Bounds on the spin states of two spin-3/2 ions joined by a ligand at 100°

The cluster has eight orbitals and 10 electrons, with model parameters in eV:
- ions A and B: orbitals d₁, d₂ and d₃ at ε = −10; U = 6, J = 1
- ligand L: orbitals x and y at ε = −6; U = 3, J = 0.6
Each atom has Σ εᵢnᵢ + U Σ nᵢ↑nᵢ↓, plus Kanamori's (U − 5J/2)nᵢnⱼ − 2J Sᵢ·Sⱼ + J(c†ᵢ↑c†ᵢ↓cⱼ↓cⱼ↑ + h.c.) for each pair of its orbitals. The hopping −t Σσ (c†ᵢσ cⱼσ + h.c.) has t = 0.77 for A(d₁)–L(x); t = −0.77 for B(d₁)–L(x); t = 0.64 for A(d₁)–L(y) and B(d₁)–L(y); t = 0.1 for A(d₁)–B(d₁).

E(S) is this finite model's lowest energy with total spin S, measured from −54 eV, the rounded minimum without hopping. Which spin is lowest, and how much of the Hilbert space does a proof need?

Bounds are rounded outwards (lower ones down, upper ones up, after a tiny safety margin that can shift even round values). Differences and percentages come from the printed numbers.

Write n(s) for an atom with n electrons and spin s. The atomic multiplets used below are
- A and B: 2(1) at −17; 2(0) at −15; 3(3/2) at −21; 3(1/2) at −18; 4(1) at −17; 4(0) at −15
- L: 2(1) at −10.8; 2(0) at −9.6 and −8.4; 3(1/2) at −12; 4(0) at −12

Sort the states of spin S into classes by the multiplet on each atom, merging classes that differ by a symmetry of the bond pattern. If a state's parts have lengths xₖ, then ⟨H⟩ ≥ Σ fₖxₖ² − 2Σ τₖₗxₖxₗ, where fₖ is class k's atomic energy and τₖₗ, for l < k, is the norm of the hopping between two classes. So this comparison matrix's lowest eigenvalue bounds E(S) from below. H also conserves the parity of the electron count in each of {A(d₁), L(x), L(y), B(d₁)}, A(d₂), A(d₃), B(d₂) and B(d₃), so each parity sector can have its own matrix, and E(S) is at least the least of their bounds. Numerically a lowest state lies in (even, odd, odd, odd, odd) for S = 0 and 3. There the matrix has 13 classes for S = 0 and three classes for S = 3. Hopping within a class lowers f by the amount shown.

class | A L B | f | τ to earlier rows, S = 0 | τ to earlier rows, S = 3 | x² at the bound, S = 0 | true weight
1 | 3(3/2) 4(0) 3(3/2) | 0 | – | – | 0.877 | 0.897
2 | 4(1) 3(1/2) 3(3/2) | 4 | 1.42 to 1, 0.0333 within | 1.42 to 1, 0.100 within | 0.114 | 0.100
3 | 3(1/2) 4(0) 3(1/2) | 6 | – | no such state | 0.00005 | <10⁻⁵
4 | 4(1) 3(1/2) 3(1/2) | 7 | 0.0943 to 2, 1.42 to 3, 0.0333 within | no such state | 0.0007 | 0.00007
5 | 4(1) 4(0) 2(1) | 8 | 0.163 to 1, 1.16 to 2, 0.115 to 3, 0.818 to 4 | no such state | 0.004 | 0.0008
6 | 4(0) 3(1/2) 3(1/2) | 9 | 1.42 to 3, 0.100 to 4, 0.100 within | no such state | <10⁻⁵ | <10⁻⁵
7 | 4(1) 2(1) 4(1) | 9.2 | 0.818 to 2, 1.16 to 4 | 1.42 to 2 | 0.001 | 0.0007
8 | 4(1) 2(0) 4(1) | 10.4 | 1.16 to 2, 0.818 to 4 | no such state | 0.002 | 0.001
9 | 4(1) 2(1) 4(0) | 11.2 | 1.00 to 4, 1.00 to 6 | no such state | <10⁻⁵ | <10⁻⁵
10 | 4(1) 2(0) 4(1) | 11.6 | 1.16 to 2, 0.818 to 4 | no such state | 0.001 | 0.00005
11 | 4(0) 4(0) 2(0) | 12 | 0.200 to 3, 1.42 to 6 | no such state | <10⁻⁵ | <10⁻⁵
12 | 4(0) 2(0) 4(0) | 14.4 | 1.42 to 6 | no such state | <10⁻⁵ | <10⁻⁵
13 | 4(0) 2(0) 4(0) | 15.6 | 1.42 to 6 | no such state | <10⁻⁵ | <10⁻⁵

With their entries unrounded, the matrices' lowest eigenvalues are at least −0.5215 and −0.4805. Next, keep all states below a cut in f. Alone they give an upper bound. Keeping their coupling to the rest, whose own block is replaced by floors from its comparison matrix, gives a lower bound. For S = 0 the cuts keep 1, 13, 291 and 672 of 1176 states. The last row is a verified diagonalization, and the others took 19 s in all.

method | E(0) | E(1) | E(2) | E(3)
classes by charge alone | ≥ −1.0008 | ≥ −1.0069 | ≥ −0.7904 | ≥ −0.4890
classes by multiplet | ≥ −0.5371 | ≥ −0.6597 | ≥ −0.6528 | ≥ −0.4890
classes by multiplet and parity | ≥ −0.5215 | ≥ −0.5820 | ≥ −0.5841 | ≥ −0.4805
cut at 1 eV | [−0.522, 0.001] | [−0.582, 0.001] | [−0.585, 0.001] | [−0.481, 0.001]
cut at 6 eV | [−0.5076, −0.4510] | [−0.5129, −0.4507] | [−0.4881, −0.4500] | [−0.4683, −0.4490]
cut at 10 eV | [−0.4764, −0.4638] | [−0.4750, −0.4645] | [−0.4723, −0.4660] | [−0.4683, −0.4682]
cut at 16 eV | [−0.4764, −0.4763] | [−0.4750, −0.4749] | [−0.4723, −0.4722] | [−0.4683, −0.4682]
all states | [−0.47631, −0.47630] | [−0.47497, −0.47496] | [−0.47229, −0.47228] | [−0.46825, −0.46824]

For S = 0 the multiplet bound in the sector shown misses the last row's upper end by 0.0452 eV, or 9.5% of |E(0)|, which measures the gain from hopping. Making the true state's couplings between classes all negative changes nothing, so the slack comes from its parts not attaining the norms and floors. The ground state is a singlet, and the triplet is 1.33 to 1.35 meV higher. Given its upper bound, the rows down to the cut at 10 eV already exclude the other spins shown. Comparing the bounds by multiplet and parity with each other would wrongly favour S = 2. Successive intervals from S = 0 are in the ratio 1 : 2.00 : 3.01, where a Heisenberg coupling gives 1 : 2 : 3 and pure double exchange gives equal ones.

With every hopping scaled, the bound by multiplet and parity and a numerical eigenvector give these brackets.

factor | E(0) | E(1) | E(2) | E(3) | width/|E(0)|
0.25 | [−0.03186, −0.03145] | [−0.03207, −0.03140] | [−0.03204, −0.03130] | [−0.03139, −0.03115] | 1.3%
0.5 | [−0.1286, −0.1244] | [−0.1323, −0.1241] | [−0.1324, −0.1236] | [−0.1247, −0.1228] | 3.4%
1.5 | [−1.182, −1.007] | [−1.480, −1.003] | [−1.455, −0.996] | [−1.019, −0.986] | 17%
2 | [−2.098, −1.668] | [−2.878, −1.661] | [−2.712, −1.648] | [−1.688, −1.627] | 26%